Bazley's bounds for two electrons on a sphere, with truncated Coulomb repulsion

Two electrons on the surface of a sphere in ℝ³ have H = −½(∇₁² + ∇₂²) + V, with V = 1/(0.5 + r) along the chord r, for unit radius. E is the lowest level of symmetry ¹Fᵉ, whose states are functions of r times (ζ₁z₂ − ζ₂z₁)(ζ₁² − ζ₂²), with ζ = x + iy.

Bounds are rounded outwards (lower ones down, upper ones up). Gaps come from the printed numbers.

Write the state as f(r) times the free state with orbital momenta 1 and 3. On f, H = 7 + K + V, and means ⟨…⟩ have the weight r⁵(4 − r²)² on [0, 2]. Here Krᵏ = ¼k(k + 10) rᵏ − k(k + 4) rᵏ⁻², so Kr² = −12 + 6r² and Kr⁴ = −32r² + 14r⁴. ⟨Krᵏ⟩ = 0 and ⟨r⟩ = 320/231 give ⟨r²⟩ = 2, ⟨r³⟩ = 1280/429, ⟨r⁴⟩ = 32/7, ⟨r⁵⟩ = 1024/143, ⟨r⁶⟩ = 80/7, ⟨r⁷⟩ = 4096/221, ⟨r⁸⟩ = 640/21 and ⟨r⁹⟩ = 16384/323.

K has eigenfunctions f₀ = 1, f₁ = 1 − (1/2)r² and f₂ = 1 − (7/6)r² + (7/24)r⁴, at 0, 6 and 14, and ⟨f₁²⟩ = ⟨1 − r² + (1/4)r⁴⟩ = 1 − 2 + 8/7 = 1/7 and ⟨f₂²⟩ = ⟨1 − (7/3)r² + (35/18)r⁴ − (49/72)r⁶ + (49/576)r⁸⟩ = 1 − 14/3 + 80/9 − 70/9 + 70/27 = 1/27. If P projects on the first n, Schwarz's inequality gives Bazley's V ≥ P(PV⁻¹P)⁻¹P. K plus this smaller operator is an n × n matrix with all other levels untouched, so its levels are lower bounds. V⁻¹ = 0.5 + r needs
⟨f₀|0.5 + r|f₀⟩ = ⟨1/2 + r⟩ = 1/2 + 320/231 = 871/462
⟨f₀|0.5 + r|f₁⟩ = ⟨1/2 + r − (1/4)r² − (1/2)r³⟩ = 1/2 + 320/231 − 1/2 − 640/429 = −320/3003
⟨f₁|0.5 + r|f₁⟩ = ⟨1/2 + r − (1/2)r² − r³ + (1/8)r⁴ + (1/4)r⁵⟩ = 527/2002
⟨f₀|0.5 + r|f₂⟩ = ⟨1/2 + r − (7/12)r² − (7/6)r³ + (7/48)r⁴ + (7/24)r⁵⟩ = −64/9009
⟨f₁|0.5 + r|f₂⟩ = ⟨1/2 + r − (5/6)r² − (5/3)r³ + (7/16)r⁴ + (7/8)r⁵ − (7/96)r⁶ − (7/48)r⁷⟩ = −3776/153153
⟨f₂|0.5 + r|f₂⟩ = ⟨1/2 + r − (7/6)r² − (7/3)r³ + (35/36)r⁴ + (35/18)r⁵ − (49/144)r⁶ − (49/72)r⁷ + (49/1152)r⁸ + (49/576)r⁹⟩ = 1177723/17459442.
Normalized, V⁻¹ ≈ [[1.885, −0.2819, −0.03691], [−0.2819, 1.843, −0.3390], [−0.03691, −0.3390, 1.821]], which is inverted before rounding.
n = 1 gives the level 1/(871/462) ≈ 0.530 < 6, so E − 7 ≥ 0.530.
For n = 2, inverting and adding K gives [[0.543, 0.083], [0.083, 6.555]], with lowest eigenvalue 3.549 − √(3.006² + 0.083²) ≈ 0.542 < 14, so E − 7 ≥ 0.541.
For n = 3, inverting and adding K gives [[0.544, 0.088, 0.027], [0.088, 6.576, 0.109], [0.027, 0.109, 14.570]], with lowest eigenvalue 0.543 < 24, so E − 7 ≥ 0.542.

Rayleigh–Ritz in the same functions gives upper bounds. Here are the bounds on E − 7, with gaps relative to V's shift of this level, about 0.543.
n | lower | upper | gap
1 | 0.530 | 0.545 | 2.8%
2 | 0.5416 | 0.5432 | 0.29%
4 | 0.543033 | 0.543112 | 0.015%
8 | 0.5431085 | 0.5431105 | 0.00037%
16 | 0.543110398 | 0.543110420 | 4.1×10⁻⁶%
32 | 0.54311041904 | 0.54311041918 | 2.6×10⁻⁸%
Altogether 7.54311041904 ≤ E ≤ 7.54311041918.